Sums of squares for a spin-½ chain with XYY, YYX, YYZ and ZYY terms

Each site n ∈ ℤ has a spin ½, with Pauli matrices Xₙ, Yₙ, Zₙ, and

H = Σₙ [XₙYₙ₊₁Yₙ₊₂ + YₙYₙ₊₁Xₙ₊₂ − 0.25 (YₙYₙ₊₁Zₙ₊₂ + ZₙYₙ₊₁Yₙ₊₂)].

Bound the ground-state energy per site, e, by writing H as a constant plus squares.

Bounds are rounded outwards (lower ones down, upper ones up), but values after ≈ are rounded to the nearest. Gaps come from the printed numbers, unless stated otherwise.

Term by term, e ≥ −2.5. Anticommuting terms do better, with a term shared among its translates where that helps: ((1/3)Y₁Y₂X₃ − (1/12)Y₁Y₂Z₃ + (1/3)Y₂Y₃X₄ − (1/12)Y₂Y₃Z₄ + (1/3)Y₃Y₄X₅ − (1/12)Y₃Y₄Z₅)² = 17/48 and ((1/3)X₁Y₂Y₃ − (1/12)Z₁Y₂Y₃ + (1/3)X₂Y₃Y₄ − (1/12)Z₂Y₃Y₄ + (1/3)X₃Y₄Y₅ − (1/12)Z₃Y₄Y₅)² = 17/48, so e ≥ −√(17/48) − √(17/48) ≥ −1.1903.

A square A†A has a nonnegative mean, and a Pauli string's lies in [−1, 1]. Write ≃ for equality once summed over translates.
A = 7 + 4X₁Y₂Y₃ − Z₁Y₂Y₃ + 4X₂Y₃Y₄ − Z₂Y₃Y₄ + 4X₃Y₄Y₅ − Z₃Y₄Y₅ has A†A = 100 + 56X₁Y₂Y₃ − 14Z₁Y₂Y₃ + 56X₂Y₃Y₄ − 14Z₂Y₃Y₄ + 56X₃Y₄Y₅ − 14Z₃Y₄Y₅ ≃ 100 + 168X₁Y₂Y₃ − 42Z₁Y₂Y₃.
B = 7 + 4Y₁Y₂X₃ − Y₁Y₂Z₃ + 4Y₂Y₃X₄ − Y₂Y₃Z₄ + 4Y₃Y₄X₅ − Y₃Y₄Z₅ has B†B = 100 + 56Y₁Y₂X₃ − 14Y₁Y₂Z₃ + 56Y₂Y₃X₄ − 14Y₂Y₃Z₄ + 56Y₃Y₄X₅ − 14Y₃Y₄Z₅ ≃ 100 + 168Y₁Y₂X₃ − 42Y₁Y₂Z₃.
The summand of H is then ≃ (1/168) A†A + (1/168) B†B − 25/21, so e ≥ −25/21 ≈ −1.1905. That does no better than the anticommuting sets.

Matrix-product states of bond dimension χ give e ≤ −0.966 (χ = 2), −1.006 (χ = 4), −1.025 (χ = 8), −1.029 (χ = 16) and −1.030 (χ = 32). From its unrounded means, the best has ⟨A†A⟩ = 13.4 and ⟨B†B⟩ = 13.4. With their weights these contribute 0.080 + 0.080 = 0.160, which up to rounding is its excess over −25/21. The best product state found has −0.793, which puts the correlation energy at about 0.237. Gaps to −1.030 below are fractions of that.

A semidefinite program finds the best squares built from all strings, of limited length, in a window of sites, with leftover terms of H bounded by their size:

most factors | most sites spanned | window | strings | e ≥ | gap | time
1 | 1 | 4 | 13 | −2.5 | 620% | 0.02 s
1 | 1 | 12 | 37 | −2.5 | 620% | 0.02 s
2 | 2 | 4 | 40 | −1.458 | 181% | 0.03 s
2 | 2 | 10 | 112 | −1.458 | 181% | 0.3 s
2 | 3 | 6 | 100 | −1.264 | 99% | 0.2 s
3 | 3 | 4 | 112 | −1.458 | 181% | 0.1 s
3 | 3 | 6 | 208 | −1.1903 | 68% | 2 s
2 | 3 | 10 | 184 | −1.259 | 97% | 2 s

So −1.1903 ≤ e ≤ −1.030. The row (2, 3, 6) falls from −1.264 to −1.455 when the squares may not use Yₙ anywhere, −1.342 without YₙXₙ₊₁, −1.342 without XₙYₙ₊₁, −1.330 without XₙYₙ₊₂, −1.330 without YₙXₙ₊₂, −1.315 without XₙZₙ₊₁ and −1.315 without ZₙXₙ₊₁. Dropping YₙZₙ₊₁ alone widens its unrounded gap by under 2%. Other strings, which it uses no more than these, were not tested.

uncertified mean | best row's optimum | trial state
XₙYₙ₊₁Yₙ₊₂ | −0.560 | −0.485
YₙYₙ₊₁Xₙ₊₂ | −0.560 | −0.485
YₙYₙ₊₁Zₙ₊₂ | 0.140 | 0.121
ZₙYₙ₊₁Yₙ₊₂ | 0.140 | 0.121